Weighted clusters for a compass-type model on a bond-depleted face-centred cubic lattice, K = (−0.3, −1)

Spins 1/2 with Pauli matrices σ = (X, Y, Z) sit on an infinite face-centred cubic lattice with 1/6 of its bonds removed. Its 3D cell has one site (A), and A(1,0,0) is A shifted by (1,0,0) cells. Each cell's five bonds form two symmetry classes:
class 1, K₁ = −0.3: x-bonds A–A(1,0,0), A–A(1,0,1); y-bonds A–A(0,1,0), A–A(0,1,1) (making a connected net)
class 2, K₂ = −1: z-bond A–A(0,0,1) (making chains)
H = Σ K σᵞᵢσᵞⱼ counts each bond once. Here γ is the bond's own axis. Bound the ground-state energy per site, e.

Bounds are rounded outwards (lower ones down, upper ones up). Gaps and percentages come from the printed numbers.

Let k₁, k₂ be the means of ⟨σᵞσᵞ⟩ over each class. Then e = −1.2 k₁ − k₂. A symmetry that permutes the bonds' axes permutes X, Y and Z with them, by a rotation that includes time reversal if the permutation is odd. A site's half of its bonds splits by axis into anticommuting sums, with norms (0.6, 0.6, 1) at A. Their squares add, so e ≥ −√(0.6² + 0.6² + 1²) ≥ −1.3115.

Any state bounds e from above. These repeat a unit along the given cell vectors, perhaps with commuting or disjoint gates on top, so that interval arithmetic can evaluate them on the infinite lattice.
optimized unit | repeated by | e ≤
one unentangled spin | (1,0,0) (0,1,0) (0,0,1) | −1 + 10⁻⁶
one spin with 5 commuting gates exp(−iθSᶻSᶻ), one a bond, in local axes | (1,0,0) (0,1,0) (0,0,1) | −1.0443
one 16-site cluster | (3,0,2) (1,−1,−2) (0,2,0) | −1.0099
one 16-site cluster joined by two 4-site and one 2-site gate | (3,−1,0) (1,−2,1) (0,2,2) | −1.0148

For Anderson's cluster bound, spread one cell's total couplings, −1.2 for k₁ and −1 for k₂, over the matching terms in a cluster, to make an operator W. Averaged over its symmetry copies, ⟨W⟩ = e in the ground state, so e ≥ λ for its lowest eigenvalue λ. The weights can be tuned, and other terms added with weights that cancel over equivalent places, since neither changes that average. These are six of 50 clusters tried with tuned weights, each the best trade-off of bound and simplicity in its size range, except V, picked as a weaker contrast:
I, A with four of its ten neighbours: A, A(−1,0,−1), A(−1,0,0), A(0,0,−1), A(0,−1,−1)
II, a class-1 square with three of its 24 neighbours: A, A(1,0,0), A(1,1,1), A(0,1,1), A(0,1,0), A(0,0,−1), A(1,1,0)
III, a class-1 square with five of its 24 neighbours: A, A(1,0,0), A(1,−1,0), A(0,−1,−1), A(0,−1,0), A(1,0,1), A(0,0,−1), A(1,−1,−1), A(0,−1,−2)
IV, a class-1 square with seven of its 24 neighbours: A, A(1,0,0), A(1,1,1), A(0,1,1), A(0,1,0), A(1,0,1), A(0,0,−1), A(1,1,0), A(1,0,−1), A(0,0,1), A(1,1,2)
V, A with its ten neighbours: A, A(0,0,1), A(0,0,−1), A(1,0,0), A(−1,0,0), A(0,1,0), A(0,−1,0), A(1,0,1), A(−1,0,−1), A(0,1,1), A(0,−1,−1)
VI, a class-1 square with eight of its 24 neighbours and two further sites: A, A(1,0,0), A(1,−1,0), A(0,−1,−1), A(0,0,−1), A(1,−1,−1), A(0,−1,0), A(1,0,1), A(0,0,1), A(1,−1,1), A(1,0,−1), A(0,−1,−2), A(0,0,−2), A(1,−1,−2)

The table has certified lower bounds on e, with the number of free weights in brackets. The gap is from a row's best bound to the best trial state's energy, relative to that energy's magnitude, 1.0443.
cluster | sites | bonds by class | equal weights | tuned weights | added pair terms | added four-site terms | gap | seconds
I | 5 | 5+2 | −1.2862 | −1.2433 (5) | −1.2077 (18) | −1.2077 (36) | 16% | 0.1
II | 7 | 10+3 | −1.1903 | −1.1784 (5) | −1.1778 (18) | −1.1778 (136) | 13% | 1
III | 9 | 14+5 | −1.1538 | −1.1353 (9) | −1.1270 (40) | not run | 7.9% | 0.9
IV | 11 | 18+7 | −1.1226 | −1.1100 (12) | −1.1084 (64) | not run | 6.1% | 20
V | 11 | 16+6 | −1.1881 | −1.1565 (2) | −1.1034 (6) | not run | 5.7% | 1
VI | 14 | 24+10 | −1.1116 | −1.0970 (4) | −1.0965 (21) | not run | 5.0% | 20
On VI, tuned weights close 22% of the gap from −1.1116 and added pair terms 0.74%.

Number the sites of VI from 1 to 14. Each row's terms share its weight evenly.
for | terms | equal weight | mean in a ground state of that W | tuned weight
k₁ | 1–2, 1–4, 2–3, 2–5, 2–6, 3–4, 4–5, 4–6 | −0.4 | 0.146 | −0.6
k₁ | 1–7, 1–8, 3–7, 3–8, 5–11, 5–12, 6–11, 6–12 | −0.4 | 0.177 | −0.4
k₁ | 7–9, 7–10, 8–9, 8–10, 11–13, 11–14, 12–13, 12–14 | −0.4 | 0.256 | −0.2
k₂ | 1–5, 3–6 | −0.2 | 0.896 | −0.3
k₂ | 1–9, 3–10, 5–13, 6–14 | −0.4 | 0.886 | −0.1
k₂ | 2–8, 2–11, 4–7, 4–12 | −0.4 | 0.865 | −0.6
Equal weights let k₁ be 0.146 on 1–2 but 0.256 on the equivalent 7–9. Tuning gives these two terms the weights −0.075 and −0.025, and both means become 0.175 in a mixture of the tuned W's lowest states. With these rounded weights, interval Cholesky factorization proves W ≥ −1.0972, so e ≥ −1.0972. The table's −1.0970 comes from a separate certificate, with the weights tuned to seven decimals.

That optimum still tells apart operators that the lattice makes equivalent. Added terms equalize the set below, the best of up to four tried, using one of the 17 further free weights.
added terms | mean beforehand | weight
Z₅Z₉, Z₆Z₁₀, Z₁Z₁₃, Z₃Z₁₄ | 0.886 | 0.1
Z₈Z₁₁, Z₇Z₁₂ | 0.880 | −0.1
The six earlier weights are now −0.54, −0.42, −0.24, −0.29, −0.17, −0.54. With this rounding, W ≥ −1.0967, so e ≥ −1.0967, a gain of 0.0005. The table's −1.0965 comes from a separate certificate, with all 21 free weights tuned to seven decimals.

The best lower bound is the table's entry for VI with added pair terms, whose certificate isn't printed. So −1.0965 ≤ e ≤ −1.0443, which is 0.0443 to 0.0965 below the unentangled state's −1. Diagonalizing 16 sites with periods (2,1,1) (2,−2,0) (1,0,3) gives an uncertified −1.0462.
uncertified mean | optimum of cluster VI | best trial state | difference × coefficient in e
k₁ | 0.1735 | 0.0727 | 0.1210
k₂ | 0.8883 | 0.9571 | −0.0688
The last column adds up to 0.0522, which is cluster VI's gap.

Retuning cluster IV, without added terms, at other values of K₁ gives these bounds, beside its uncertified means:
K₁ | e ≥ | k₁ | k₂
−0.9 | −2.1496 | 0.55 | 0.18
−0.7 | −1.7234 | 0.51 | 0.30
−0.5 | −1.3528 | 0.40 | 0.55
−0.1 | −1.0107 | 0.06 | 0.99
0.1 | −1.0107 | −0.06 | 0.99
0.5 | −1.3528 | −0.40 | 0.55
Used as a trial state at another K₁, the original ground state has energy e + (4k₁)(K₁ + 0.3), which can't be below that row's bound. Since e ≤ −1.0443, K₁ = −0.1 gives k₁ ≥ (−1.0107 + 1.0443)/0.8 ≥ 0.042 and K₁ = −0.5 gives k₁ ≤ (−1.3528 + 1.0443)/(−0.8) ≤ 0.386.